Relaxation rate of a kinetically constrained three-state chain

In equilibrium the sites of an infinite chain independently hold 0, 1 or 2, with probabilities 1/6, 1/2 and 1/3. Site i is redrawn at rate 1 in the surroundings 0·1, 1·0, 1·1, 2·1 and at rate 2 in the surroundings 0·0, 1·2, 2·2 (the dot is site i), and is frozen otherwise. Bound the generator's gap Δ.

All bounds are rounded outwards (lower ones down, upper ones up). The percentage width comes from the printed bounds.

Minus the generator is H = Σhᵢ, where hᵢ = g(1 − average over site i), and the rate g depends on the context, which is written with a dot for that site. A site with 1 on its right is always mobile, so that string can spread to free any site, and only constants are invariant.

On 2 free sites (in parentheses) between fixed ones, the slowest blocks of H are
0(00,01,02,10,11,12,20,21,22)1: [[15,−3,−2,−6,0,0,−4,0,0], [−1,8,−2,0,−3,0,0,−2,0], [−1,−3,4,0,0,0,0,0,0], [−2,0,0,11,−3,−2,−4,0,0], [0,−1,0,−1,6,−2,0,−2,0], [0,0,0,−1,−3,4,0,0,0], [−2,0,0,−6,0,0,13,−3,−2], [0,−1,0,0,−3,0,−1,7,−2], [0,0,0,0,0,0,−1,−3,4]]/6, characteristic polynomial x(x − 1)²(6x³ − 30x² + 41x − 13)², eigenvalues 0, 0.454 (×2), 1 (×2), 1.64 (×2), 2.90 (×2)
1(00,01,02,10,11,12,20,21,22)0: [[15,−6,−4,−3,0,0,−2,0,0], [−2,11,−4,0,−3,0,0,−2,0], [−2,−6,18,0,0,−6,0,0,−4], [−1,0,0,8,−3,−2,−2,0,0], [0,−1,0,−1,6,−2,0,−2,0], [0,0,−2,−1,−3,10,0,0,−4], [−1,0,0,−3,0,0,4,0,0], [0,−1,0,0,−3,0,0,4,0], [0,0,−2,0,0,−6,0,0,8]]/6, characteristic polynomial x(6x³ − 30x² + 41x − 13)(54x⁵ − 486x⁴ + 1587x³ − 2343x² + 1564x − 372), eigenvalues 0, 0.454, 0.537, 1.17, 1.26, …

A short certificate, checked exactly, is M = 0.28{h₁,h₂} + 0.5{h₂,h₃} + 0.22{h₃,h₄} + 0.5{h₁,h₃} + 0.5{h₂,h₄} + {h₁,h₄} + ΣᵢΣ_P aᵢ(P) g(P) Pᵢ ≥ 0, where h = Σg(P) P, with one projector P for each context:
context | g | a₁, a₂, a₃, a₄ | g − Σa
0·0 | 2 | 0.24, 0.78, 0.68, 0.17 | 0.13
0·1 | 1 | 0.13, 0.37, 0.29, 0.08 | 0.13
1·0 | 1 | 0.1, 0.32, 0.35, 0.1 | 0.13
1·1 | 1 | 0, 0.3, 0.6, −0.03 | 0.13
1·2 | 2 | 0.3, 0.75, 0.6, 0.22 | 0.13
2·1 | 1 | 0.1, 0.3, 0.35, 0.12 | 0.13
2·2 | 2 | 0.35, 0.6, 0.65, 0.27 | 0.13
The anticommutators have total weight 1 at each distance up to 3, as in H², and farther terms commute and have products ≥ 0. So the translates of M add up to at most H² − 0.13H, and Δ ≥ 0.13.

Upper bounds. A test function Σₓe^(ikx)uₓ gives Δ ≤ f/S, its Dirichlet form over its variance, per site. Below, [w] is 1 where the string w occurs and 0 elsewhere. For u = [0] at k = 0, f sums probability × rate × |change|² over one direction of each move that contributes: (1→0)1 1/4 × 1/6 × 1; (2→0)1 1/6 × 1/6 × 1; 0(1→0)0 1/72 × 1/3 × 1; 0(2→0)0 1/108 × 1/3 × 1; 1(1→0)0 1/24 × 1/6 × 1; 1(1→0)2 1/12 × 1/3 × 1; 1(2→0)0 1/36 × 1/6 × 1; 1(2→0)2 1/18 × 1/3 × 1; 2(1→0)2 1/18 × 1/3 × 1; 2(2→0)2 1/27 × 1/3 × 1. S is the Fourier sum of the covariances at all distances. The best few distinct bounds from each length of string, with k the best multiple of π/2 or π/3 for each u:
u | mean | covariance at distance 0, 1, … | k | S | f | Δ ≤
[0] | 1/6 | 5/36 | 0 | 5/36 | 215/1296 | 43/36
[00] | 1/36 | 35/1296, 5/1296 | π | 25/1296 | 5/216 | 6/5
[01] | 1/12 | 11/144, −1/144 | π | 13/144 | 17/144 | 17/13
[002] | 1/108 | 107/11664, −1/11664, −1/11664 | π | 107/11664 | 131/11664 | 131/107
[111] | 1/8 | 7/64, 3/64, 1/64 | 0 | 15/64 | 35/96 | 14/9
Optimizing u on 1, 2, 3, 4, 5 sites (2, 6, 18, 54, 162 parameters, 0.2 s) gives Δ ≤ 43/36, 1.02, 0.724, 0.603, 0.556 at k = 0, π, π, π, π.

Lower bounds. Let εₘ be the least nonzero level of m consecutive terms with the worst fixed boundary. Terms more than 1 apart commute, so their products are ≥ 0, and ‖h‖ ≤ 2. Squaring the block and adding its translates, as Knabe did, then gives Δ ≥ (mεₘ − 2)/(m − 1), which no length below makes positive. More flexibly, a semidefinite program makes Σᵢⱼhᵢhⱼ/(m − |i − j|) − γΣhᵢ/m + Y⊗1 − 1⊗Y ≥ 0 on the block, where Y acts on the excited states of m − 1 terms, within each class of strings that they connect. Over all translates Y cancels and only distant products are missing, so H² ≥ γH and Δ ≥ γ.
m | largest matrix | εₘ ≥ | that boundary | unknowns in Y | γ | seconds
2 | 9 | 0.4544 | 0…1 | 21 | fails (≈ −0.16) | 0.03
3 | 27 | 0.3076 | 0…1 | 292 | 0.143 | 0.2
4 | 81 | 0.2793 | 2…1 | 3057 | 0.206 | 8
5 | 243 | 0.2672 | 2…1 | – | not run | 0.3

What mattered at m = 3. Each version of that inequality is limited by a worst block state (uncertified), whose products at distance 0, 1, … add up to about the best γ, in units of its energy. With Y = 0 it has 28, 55, 17% of its energy on successive terms, whereas Y forces equal shares.
version | % of its energy in the leading contexts | products by distance | γ
Y = 0 | 0·1: 55, 0·0: 18, 2·2: 15, 1·2: 5, the rest: 7 | 1.385, −1.561, 0.026 | none
no products beyond distance 1 | 1·0: 28, 0·1: 27, 0·0: 16, 2·2: 10, the rest: 19 | 1.328, −1.338 | none
full | 0·1: 31, 1·0: 21, 2·1: 16, 0·0: 13, the rest: 19 | 1.292, −1.175, 0.027 | 0.143

So 0.206 ≤ Δ ≤ 0.556, a width of 63% of the upper bound.